Barta's bound for the XXZ model on a polyhedron of 4 triangles and 4 quadrilaterals

For 8 spins 1/2, H = Σ (−SᵢˣSⱼˣ − SᵢʸSⱼʸ + 2 SᵢᶻSⱼᶻ) over 14 bonds: 1–2, 1–4, 1–8, 2–3, 2–6, 2–7, 3–4, 3–6, 4–5, 4–8, 5–6, 5–8, 6–7, 7–8. Bound the lowest energy E with total Sᶻ = 0, and the step from E to the lowest energy with Sᶻ = 1.

Bounds are rounded outwards (lower ones down, upper ones up) unless marked “about”, and the stars' minima are rounded down. Errors and the step's range come from the printed bounds.

Every exchange element is −1/2, though the graph has odd loops, so E ≥ min Hψ/ψ for any ψ > 0 on the 70 configurations with 4 spins down. If a counts antiparallel bonds, ψ = 1 has Hψ/ψ = 7 − 1.5a. As a is at most 12 and averages 14×2×4×4/(8×7) = 8, −11 ≤ E ≤ −5.000.

Take ψ = tᵃ with t = 1.39. Exchanging an antiparallel bond's spins adds −½t^(the change in a) to the diagonal energy. The worst configuration at each a:
a | configurations | down spins of the worst | Hψ/ψ
12 | 2 | {1,3,5,7} | −5 − ½(12t⁻³) ≥ −7.235
10 | 4 | {2,4,5,7} | −3 − ½(8t⁻¹ + 2t⁻²) ≥ −6.396
9 | 24 | {1,2,3,5} | −2 − ½(t³ + t + 1 + 4t⁻¹ + 2t⁻³) ≥ −6.350
8 | 18 | {1,2,5,6} | −1 − ½(8t) ≥ −6.560
7 | 8 | {1,3,4,5} | −½(t² + 4t + 2t⁻¹) ≥ −4.466
6 | 12 | {1,2,3,4} | 1 − ½(4t³ + 2t²) ≥ −6.304
4 | 2 | {2,3,6,7} | 3 − ½(4t⁵) ≥ −7.378
So E ≥ −7.378. Raising t worsens the row a = 4, and lowering it a = 12. Numerically, those values of a hold 0.11% and 45% of the true state's weight.

For comparison, a star of d bonds with Sᶻ = m has its lowest level at −Δ/4 − ½√((d+1)²/4 + (Δ² − 1)m²) if |m| ≤ (d − 1)/2, where Δ = 2 is the zz coupling. Its polarized states, at Δd/4, lie higher. H is half the sum of the stars of 3 and 4 bonds around every site, with the minima −0.5 − ½√(2² + 3×1²) and −0.5 − ½√(2.5² + 3×1.5²), so E ≥ ½(−4×1.823 − 4×2.303) = −8.252.

The eigenvector certifies −6.52325 ≤ E ≤ −6.52324. Barta's and Rayleigh's bounds, each optimized, with parameters counted after symmetry and errors relative to that upper end:
  tᵃ (1 parameter): −7.251 (11%) and −6.482 (0.63%)
  a factor per bond (3 parameters): −6.927 (6.2%) and −6.502 (0.33%)
  + pairs at distance 2 (5 parameters): −6.778 (3.9%) and −6.504 (0.29%)
Rayleigh's best t is about 1.573, and at its unrounded value Barta's bound is about −16.3.

With 3 spins down, such functions give [−5.47, −5.3965]. So by them alone the step lies between −5.47 + 6.504 = 1.034 and −5.3965 + 6.778 = 1.3815. That sector's eigenvector certifies [−5.39936, −5.39935], and the two eigenvectors narrow the difference to [1.12388, 1.1239].